A strict-correlation bound on the ground state of three electrons hopping on 5 sites of a triangular lattice

A finite lattice model has three spin-polarized electrons, at most one per site. Along two unit vectors at 60°, the sites are A (2,0), B (1,1), C (0,2), D (0,3), E (1,3):

    A
   B
  C
   D E

The softened Coulomb pair energy 120/√(r² + 1) is rounded to w = 85, 60, 54, 42 at squared distances r² = 1, 3, 4, 7. A trap 8r² around B gives the rounded site energies v = A 8, B 0, C 8, D 24, E 32. With n_i counting the particles on site i, the Hamiltonian is Ĥ = T + Σ v_i n_i + W, where W is the total repulsion and T hops with amplitude −t = −30 along the bonds AB, BC, CD, DE. E₀ is its lowest eigenvalue.

Bounds are rounded outwards (lower ones down, upper ones up). Gaps come from the printed numbers.

The pair energies are
   B  C  D  E
A 85 54 42 42
B    85 60 54
C       85 60
D          85

Upper bounds. Without hopping, the best configuration (list of occupied sites) is ACE, with repulsion 54 + 42 + 60 = 156 and site energy 48, so E₀ ≤ 204. A trial vector from diagonalizing 10 states gives E₀ ≤ 140.47, with ⟨n⟩ = A 0.87, B 0.38, C 0.68, D 0.40, E 0.67. Gaps are relative to the 63.53 that hopping gains.

Lower bounds. For any potential u, Ĥ = (T + Σ (v_i + u_i) n_i) + (W − Σ u_i n_i). The first part describes free fermions, and is at least the sum of its lowest filled levels, which are rounded down here. The second is classical, and is at least its minimum over the 10 configurations.
1. Take u = 0. The filled levels sum to −43.27 − 13.22 + 16.31 = −40.18. The classical minimum is 156, at ACE. So E₀ ≥ 115.82 (gap 39%).
2. Take u = −v, which leaves bare hopping. The filled levels sum to −51.97 − 30.00 + 0.00 = −81.97. The classical minimum is 156 + 48 = 204, at ACE. So E₀ ≥ 122.03 (gap 29%).
3. Take the mean field of the trial occupations, Σ_{j≠i} w_ij ⟨n_j⟩, rounded and shifted: u = (0, 78, 39, 60, 18). The filled levels sum to −6.39 + 17.70 + 42.85 = 54.16. The classical minimum is 199 − 156 = 43, at BDE. So E₀ ≥ 97.16 (gap 68%).
4. Maximize over u, which is Kohn–Sham theory with the strictly correlated functional, and round: u = (0, 43, 37, 37, 12). The filled levels sum to −15.33 + 9.18 + 35.09 = 28.94. The classical minimum is 187 − 80 = 107, at ABD (tied with ACD, ACE, BCE and BDE). So E₀ ≥ 135.94 (gap 7.1%).

Before u is rounded, mixtures of the free ground states and of the classical minima share one density, A 0.89, B 0.44, C 0.61, D 0.39, E 0.68 (uncertified; rounding makes them total 3.01). The determinant of the filled levels is itself a trial state, with energy at most 141.4. The gap of 4.53 has two sources: the trial vector lies 0.76 above step 4's sum of levels and 3.77 above its classical minimum. Eight of the vector's likeliest configurations are
configuration | repulsion W | Σu | W − Σu above its minimum | probability
ACE | 54 + 42 + 60 = 156 | 49 | 0 | 0.381
ACD | 54 + 42 + 85 = 181 | 74 | 0 | 0.176
ABE | 85 + 42 + 54 = 181 | 55 | 19 | 0.126
ABD | 85 + 42 + 60 = 187 | 80 | 0 | 0.112
BCE | 85 + 54 + 60 = 199 | 92 | 0 | 0.082
ADE | 42 + 42 + 85 = 169 | 49 | 13 | 0.062
BCD | 85 + 60 + 85 = 230 | 117 | 6 | 0.030
BDE | 60 + 54 + 85 = 199 | 92 | 0 | 0.022

Changing the hopping, with u optimized anew and each gap relative to that hopping's gain:
t | E₀ ≥, with u = 0 | E₀ ≥, best u | E₀ ≤ | gap
2 | 171.7 | 202.66 | 203.29 | 89%
5 | 170.3 | 197.52 | 199.81 | 55%
15 | 154.4 | 174.21 | 178.52 | 17%
30 | 115.8 | 135.94 | 140.47 | 7.1%
50 | 62.0 | 83.19 | 87.50 | 3.7%
200 | −346.8 | −323.85 | −319.80 | 0.77%